Spectral gap of a quantum graph with eleven vertices and 19 wires

The wires are AB, AI, CK, DK, FG, GH, HK, IK of length 1; AC, BD, BF, BJ, CD, CE, EF, EG, FI, HJ, JK of length 2. The Hamiltonian is −d²/dx², with ψ continuous and outgoing slopes that add up to zero at each vertex, so λ₁ = 0. Bound the gap λ₂. Which wire's length matters most?

Bounds are rounded outwards (lower ones down, upper ones up). Percentages and ratios come from the printed bounds.

No single cut disconnects the graph, so rearrangement compares it with a ring of the same length 30: λ₂ ≥ π²/225 ≥ 0.0438.

From above, take ψ linear on each wire, with A = −3, B = −4, C = −1, D = −5, E = 11, F = 7, G = 7, H = 0, I = −1, J = −7, K = −3.

wire | ℓ | ∫ψ′² | ∫ψ | ∫ψ²
AB | 1 | 1 | −7/2 | 37/3
AC | 2 | 2 | −4 | 26/3
AI | 1 | 4 | −2 | 13/3
BD | 2 | 1/2 | −9 | 122/3
BF | 2 | 121/2 | 3 | 74/3
BJ | 2 | 9/2 | −11 | 62
CD | 2 | 8 | −6 | 62/3
CE | 2 | 72 | 10 | 74
CK | 1 | 4 | −2 | 13/3
DK | 1 | 4 | −4 | 49/3
EF | 2 | 8 | 18 | 494/3
EG | 2 | 8 | 18 | 494/3
FG | 1 | 0 | 7 | 49
FI | 2 | 32 | 6 | 86/3
GH | 1 | 49 | 7/2 | 49/3
HJ | 2 | 49/2 | −7 | 98/3
HK | 1 | 9 | −3/2 | 3
IK | 1 | 4 | −2 | 13/3
JK | 2 | 8 | −10 | 158/3
all | 30 | 303 | 7/2 | 784

With its mean removed, λ₂ ≤ 303/(784 − (7/2)²/30) = 360/931 ≤ 0.3867.

On all such functions, ∫ψ′² − 0.36∫ψ² has the diagonal (2.02, 1.66, 1.66, 1.4, 0.78, 1.66, 2.02, 2.02, 2.02, 0.78, 3.78) and the off-diagonals −1.06 for ℓ = 1 and −0.62 for ℓ = 2. Of its pivots 2.02, 1.10, 1.37, 0.583, 0.275, −2.60, 4.77, 1.78, 1.65, 0.486, 1.34, one is negative, so these functions' gap exceeds 0.36. The rest of a general ψ vanishes at the vertices, adds its energy without a cross term, and costs at least π²/4. By Cauchy–Schwarz, 1/λ₂ ≤ 1/0.36 + 4/π², so λ₂ ≥ 0.3141. Dividing the wires into equal elements, the same two arguments give:

length | nodes | lower | upper | width/upper | time
1 | 22 | 0.345 | 0.359 | 3.9% | 2 ms
1/2 | 52 | 0.3475 | 0.3507 | 0.91% | 5 ms
1/4 | 112 | 0.34800 | 0.34878 | 0.22% | 10 ms
1/8 | 232 | 0.34811 | 0.34831 | 0.057% | 40 ms

On a wire of length ℓ, a solution of energy k² is fixed by its end values, which allows an exact count. The number of levels below k² is Σ⌊kℓ/π⌋ plus the number of negative Gaussian pivots of the vertex matrix with diagonal Σ cot kℓ and off-diagonals −1/sin kℓ.

Here every kℓ is below π, so only the pivots count.

k | pivots, A to K | count
0.59003 | 3.40, 1.78, 2.20, 0.732, 0.030, −145, 5.54, 2.82, 2.57, 0.613, 0.0014 | 1
0.59004 | 3.40, 1.78, 2.20, 0.731, 0.030, −146, 5.54, 2.82, 2.57, 0.613, −0.00030 | 2

The count alone gives 0.348135 ≤ λ₂ ≤ 0.348148, and its lower bound is 7.9 times the first one.

Shortening a wire cannot lower λ₂. Here each in turn loses a length of 1/2.

wire | trial ψ at its vertices | new λ₂ ≥ | new λ₂ ≤ | change of midpoint
CE | −1, 11 | 0.37863 | 0.37864 | +8.8%
BF | −4, 7 | 0.36843 | 0.36844 | +5.8%
FI | 7, −1 | 0.36051 | 0.36052 | +3.6%
GH | 7, 0 | 0.38316 | 0.38317 | +10%
HJ | 0, −7 | 0.35711 | 0.35712 | +2.6%
CD | −1, −5 | 0.35271 | 0.35272 | +1.3%
EF | 11, 7 | 0.37139 | 0.37140 | +6.7%
EG | 11, 7 | 0.37138 | 0.37139 | +6.7%
JK | −7, −3 | 0.35526 | 0.35527 | +2.0%
BJ | −4, −7 | 0.35566 | 0.35567 | +2.2%
HK | 0, −3 | 0.35403 | 0.35404 | +1.7%
AC | −3, −1 | 0.34991 | 0.34992 | +0.51%
AI | −3, −1 | 0.35119 | 0.35121 | +0.88%
CK | −1, −3 | 0.35198 | 0.35199 | +1.1%
DK | −5, −3 | 0.35269 | 0.35270 | +1.3%
IK | −1, −3 | 0.35151 | 0.35152 | +0.97%
AB | −3, −4 | 0.35109 | 0.35110 | +0.85%
BD | −4, −5 | 0.35317 | 0.35318 | +1.4%
FG | 7, 7 | 0.35697 | 0.35698 | +2.5%

Among these, the largest rise is 10%, for GH.